Which solvable potential comes closest to a sum of two powers?

In the continuum in three dimensions, H = −∇² + V(r) (ħ = 1, mass ½), with V(r) = √r − 1/r. With n radial nodes, bound the levels (n = 0, ℓ = 0), (n = 0, ℓ = 1), (n = 0, ℓ = 2) and (n = 1, ℓ = 1) by pointwise comparison with solvable potentials. Errors, in brackets, are relative to the kinetic energy.

Bounds are rounded outwards (lower ones down, upper ones up). Errors and the gap come from the printed numbers.

Let U be V plus the centrifugal term. If U − W ≥ c everywhere, min–max puts each level above c plus W's level, and U − W ≤ c puts it below. Each c is proved in interval arithmetic, for rounded parameters. Only some of the forms tried are listed. On each side the last is the best, leaving aside any that barely improves on a simpler one. Errors are measured from the middle of the node count's interval.

For n = 0, ℓ = 0, U = √r − 1/r, and a validated node count gives 1.1275 < E < 1.1276, with a kinetic energy near 0.734.
- The Coulomb form, W = s(s − 1)/r² − b/r, has the level −b²/(2n + 2s)². With s = 1 and b = 1.66: W = −1.66/r and U − W ≥ 1.6454, tightest at r ≈ 1.2. Adding −(1.66/2)² ≈ −0.6889 gives E ≥ 0.956 (23%).
- The Pöschl–Teller form, W = α²s(s − 1)/sinh²(αr) − α²b(b + 1) sech²(αr), has the level −α²(b − s − 2n)² if b > s + 2n. With α = 0.79, s = 0.76 and b = 1.47: W = −0.11383584/sinh²(0.79r) − 2.26604469 sech²(0.79r) and U − W ≥ 1.2835, tightest at r ≈ 0.37 and 1.9. Adding −(0.79·0.71)² ≈ −0.3146 gives E ≥ 0.968 (22%).
- From below, the search found no gain from moving s away from 1 in the Coulomb form.
- The oscillator form, W = s(s − 1)/r² + b²r², has the level b(4n + 2s + 1). With s = 1 and b = 0.411: W = 0.168921r² and U − W ≤ 0.2423, tightest at r ≈ 1.9. Adding 0.411·3 ≈ 1.2330 gives E ≤ 1.476 (47%).
- The trigonometric Rosen–Morse form, W = s(s − 1)α²/sin²(αr) − bα cot(αr), has the level −b²/(2n + 2s)² + α²(n + s)² inside a wall at π/α. With α = 0.58, s = 1.09 and b = 1.52: W = 0.03300084/sin²(0.58r) − 0.8816 cot(0.58r) and U − W ≤ 1.2604, tightest at r ≈ 0.51 and 2.2. Adding 0.6322² − (1.52/2.18)² ≈ −0.0865 gives E ≤ 1.174 (6.3%).
- From above, the search found no gain from moving s away from 1 in the oscillator form.
The gap is 28%. This is how far the two best curves lie from U:
r | 0.36 | 0.8 | 1.5 | 2.5 | 3.7
probability inside r | 2% | 15% | 49% | 85% | 98%
Pöschl–Teller, below | 0.001 | 0.168 | 0.035 | 0.075 | 0.397
trigonometric Rosen–Morse, above | 0.046 | 0.019 | 0.015 | 0.006 | 0.226

For n = 0, ℓ = 1, U = √r − 1/r + 2/r², and a validated node count gives 1.9413 < E < 1.9414, with a kinetic energy near 0.622.
- Coulomb, with s = 2 and b = 3.09: W = 2/r² − 3.09/r and U − W ≥ 2.4162, tightest at r ≈ 2.6. Adding −(3.09/4)² ≈ −0.5968 gives E ≥ 1.819 (20%).
- Pöschl–Teller, with α = 0.27, s = 1.64 and b = 4.37: W = 0.07651584/sinh²(0.27r) − 1.71073701 sech²(0.27r) and U − W ≥ 2.4629, tightest at r ≈ 1.6 and 3.8. Adding −(0.27·2.73)² ≈ −0.5433 gives E ≥ 1.919 (3.6%).
- Oscillator, with s = 2 and b = 0.243: W = 2/r² + 0.059049r² and U − W ≤ 0.8717, tightest at r ≈ 3.2. Adding 0.243·5 ≈ 1.2150 gives E ≤ 2.087 (23%).
- Trigonometric Rosen–Morse, with α = 0.3, s = 2.34 and b = 3.16: W = 0.282204/sin²(0.3r) − 0.948 cot(0.3r) and U − W ≤ 1.9188, tightest at r ≈ 1.6 and 3.9. Adding 0.702² − (3.16/4.68)² ≈ 0.0369 gives E ≤ 1.956 (2.4%).

For n = 0, ℓ = 2, U = √r − 1/r + 6/r², and a validated node count gives 2.40656 < E < 2.40657, with a kinetic energy near 0.639.
- Coulomb, with s = 3 and b = 4.71: W = 6/r² − 4.71/r and U − W ≥ 2.9256, tightest at r ≈ 3.8. Adding −(4.71/6)² ≈ −0.6162 gives E ≥ 2.309 (15%).
- Pöschl–Teller, with α = 0.18, s = 2.58 and b = 7.07: W = 0.13207536/sinh²(0.18r) − 1.84857876 sech²(0.18r) and U − W ≥ 3.0507, tightest at r ≈ 2.5 and 5.1. Adding −(0.18·4.49)² ≈ −0.65319 gives E ≥ 2.3975 (1.4%).
- Oscillator, with s = 3 and b = 0.183: W = 6/r² + 0.033489r² and U − W ≤ 1.2221, tightest at r ≈ 4.4. Adding 0.183·7 ≈ 1.2810 gives E ≤ 2.504 (15%).
- Trigonometric Rosen–Morse, with α = 0.21, s = 3.6 and b = 5.08: W = 0.412776/sin²(0.21r) − 1.0668 cot(0.21r) and U − W ≤ 2.3404, tightest at r ≈ 2.7 and 5.3. Adding 0.756² − (5.08/7.2)² ≈ 0.07373 gives E ≤ 2.4142 (1.2%).

For n = 1, ℓ = 1, U = √r − 1/r + 2/r², and a validated node count gives 2.5961 < E < 2.5962, with a kinetic energy near 0.682.
- Coulomb, with s = 2 and b = 4.7: W = 2/r² − 4.7/r and U − W ≥ 2.923, tightest at r ≈ 3.8. Adding −(4.7/6)² ≈ −0.6136 gives E ≥ 2.309 (42%).
- Pöschl–Teller, with α = 0.19, s = 1.57 and b = 7.24: W = 0.03230589/sinh²(0.19r) − 2.15363936 sech²(0.19r) and U − W ≥ 3.0469, tightest at r ≈ 1.5 and 6.1. Adding −(0.19·3.67)² ≈ −0.4862 gives E ≥ 2.560 (5.3%).
- Oscillator, with s = 2 and b = 0.15: W = 2/r² + 0.0225r² and U − W ≤ 1.4828, tightest at r ≈ 5.5. Adding 0.15·9 ≈ 1.3500 gives E ≤ 2.833 (35%).
- Trigonometric Rosen–Morse, with α = 0.23, s = 2.53 and b = 4.14: W = 0.20477061/sin²(0.23r) − 0.9522 cot(0.23r) and U − W ≤ 2.3105, tightest at r ≈ 1.6 and 6.2. Adding 0.8119² − (4.14/7.06)² ≈ 0.3153 gives E ≤ 2.626 (4.4%).

By these comparisons, the step from (n = 0, ℓ = 2) up to (n = 1, ℓ = 1) is between 0.145 and 0.229, which proves their order.